Barta bounds for the 8iφ level of BH⁵⁺ at R = 8

An electron in ℝ³ has H = −½Δ − 5/r_A − 1/r_B in atomic units, with A and B fixed 8 apart. With ξ = (r_A+r_B)/8 and η = (r_B−r_A)/8, 8iφ is ρ³e^(3iφ)f(ξ)g(η), in cylindrical ρ and φ, where f has one node and g has 3 nodes. We enclose its energy E without any integral.

Bounds are rounded outwards (lower ones down, upper ones up). Gaps come from the printed bounds.

For E = −(1/32)p², 2r_Ar_B(H−E) acts on fg as the sum of
X = −(ξ²−1)∂² − 8ξ∂ + p²(ξ²−1) − 48ξ and Y = −(1−η²)∂² + 8η∂ + p²(1−η²) − 32η.
X's second eigenvalue α and Y's fourth β grow with p and cancel at 8iφ, so α + β ≥ 0 at some p proves E ≥ −(1/32)p². Barta's inequality, applied between the nodes, keeps them within the ranges of Xf/f and Yg/g for trial functions with the right numbers of nodes. These ratios have poles unless Xf and Yg vanish at the nodes.

From below, take p = 3.0085, t = (ξ−1)/(ξ+1) in [0,1), and f = (ξ+1)^(3.9774) e^(−3.0085ξ)h(t). Then Xf/f has the term (6.017×7.9774 − 48)ξ ≥ 0.0000158, and the rest is −39.8416 − 27.7519t − [t(1−t)²h″ + (4 − 6.0792t − 9.9548t²)h′]/h. Put h = (t−0.42099)exp(∫v dt) with v ≈ 1.1464, which makes Xf vanish at 0.42099. That makes the rest
−34.9257 − 8.5219t + 11.7477t² − 1.3142t³,
whose turning and end values are −34.9257 at t = 0, −36.5405 at 0.39 and −33.0142 at 1. Adding the ξ term's 0.0000158, α ≥ −36.541.
Put g = (η+0.1777)(η−0.3524)(η−0.7286)exp(∫v dη) with v = ℓ + (η+0.1777)(η−0.3524)(η−0.7286)(0.0166), where ℓ ≈ 2.3015 + 0.2465η − 0.0572η² has the least degree that makes Yg vanish at −0.1777, 0.3524 and 0.7286. Then Yg/g = 9.0511 − 32η − 9.0511η² − (1−η²)(5.5477 + 0.9953η − 0.2215η² + 0.0407η³ + 0.0134η⁴ − 0.0024η⁵ + 0.0003η⁶) + 8η(2.3022 + 0.2475η − 0.0722η² + 0.0166η³) − (−33.0701 − 14.5787η − 1.2779η² + 0.4034η³ − 0.0996η⁴), the last bracket coming from differentiating the factor (η+0.1777)(η−0.3524)(η−0.7286). That is
36.5734 + 0.0011η − 0.0236η² − 0.0265η³ − 0.0025η⁴ + 0.0431η⁵ + 0.0132η⁶ − 0.0024η⁷ + 0.0003η⁸,
whose turning and end values are 36.5455 at η = −1, 36.5735 at 0.02, 36.5612 at 0.75 and 36.5760 at 1. So β ≥ 36.545, α + β ≥ 0.004, and E ≥ −(1/32)(3.0085)² ≥ −0.2829. Here and below, coefficients are shown rounded, but each step and value uses the exact ones.

From above, take p = 2.93, and f = (ξ+1)^(4.191) e^(−2.93ξ)h(t). Then Xf/f has the term (5.86×8.191 − 48)ξ ≤ −0.00074, and the rest is −41.323 − 30.137t − [t(1−t)²h″ + (4 − 5.338t − 10.382t²)h′]/h. Put h = (t−0.4376)exp(∫v dt) with v ≈ 1.170, which makes Xf vanish at 0.4376. That makes the rest
−36.864 − 11.220t + 12.550t² − 1.370t³,
whose turning and end values are −36.864 at t = 0, −39.510 at 0.49 and −36.904 at 1. Adding the ξ term's −0.00074, α ≤ −36.86.
Put g = (η+0.178)(η−0.351)(η−0.728)exp(∫v dη) with v = ℓ + (η+0.178)(η−0.351)(η−0.728)(0.013), where ℓ ≈ 2.294 + 0.197η + 0.004η² has the least degree that makes Yg vanish at −0.178, 0.351 and 0.728. Then Yg/g = 8.585 − 32η − 8.585η² − (1−η²)(5.462 + 0.892η + 0.041η² + 0.056η³ + 0.005η⁴ − 0.0002η⁵ + 0.0002η⁶) + 8η(2.294 + 0.198η − 0.008η² + 0.013η³) − (−33.215 − 14.148η − 1.113η² + 0.025η³ − 0.078η⁴)
= 36.338 − 0.390η − 0.467η² + 0.747η³ + 0.218η⁴ + 0.057η⁵ + 0.005η⁶ − 0.0002η⁷ + 0.0002η⁸,
whose turning and end values are 35.680 at η = −1, 36.396 at −0.26, 36.129 at 0.57 and 36.508 at 1. So β ≤ 36.51, α + β ≤ −0.35, and E ≤ −(1/32)(2.93)² ≤ −0.268.

At p = 3.0085, α's floor −36.541 becomes −39.57 with the node 0.42099 at 0.41099 and −37.64 with the node 0.42099 at 0.43099. At p = 3.0085, β's floor 36.545 becomes 30.85 with the node −0.1777 at −0.2277, 3.73 with the node −0.1777 at −0.1277, −21.42 with the node 0.3524 at 0.3024, 17.67 with the node 0.3524 at 0.4024, −10.83 with the node 0.7286 at 0.6786, −22.47 with the node 0.7286 at 0.7786 and 36.29 without the coefficient 0.0166. Without (ξ+1)^(3.9774), Xf/f would fall like −23.932ξ and give no bound.

Tuning p, the nodes and the polynomials in the two exponents, of the listed degrees in t and η, gives these bounds on E. It starts from a fit to the finite-difference results below. The slack is how far the floors lie under α and β at the true p.
degrees | lower | upper | gap/(−E) | slack under α, β | time
1, 3 | −0.283 | −0.271 | 4.3% | 0.3, 0.04 | 0.1 s
1, 4 | −0.283 | −0.271 | 4.3% | 0.3, 0.002 | 0.1 s
2, 5 | −0.28181 | −0.28108 | 0.26% | 0.07, 3×10⁻⁵ | 0.1 s
2, 6 | −0.28181 | −0.28108 | 0.26% | 0.07, 3×10⁻⁵ | 0.1 s
3, 7 | −0.28147 | −0.28134 | 0.046% | 0.002, 4×10⁻⁶ | 0.2 s
4, 9 | −0.2814622 | −0.2814562 | 0.0021% | 0.0007, <10⁻⁶ | 0.3 s
5, 11 | −0.2814592 | −0.2814581 | 0.00039% | 4×10⁻⁵, <10⁻⁶ | 0.2 s

Finite differences, uncertified, give E ≈ −0.281459 and α = −β ≈ −36.54, with f vanishing at t ≈ 0.423 and g vanishing at η ≈ −0.178, 0.352 and 0.729.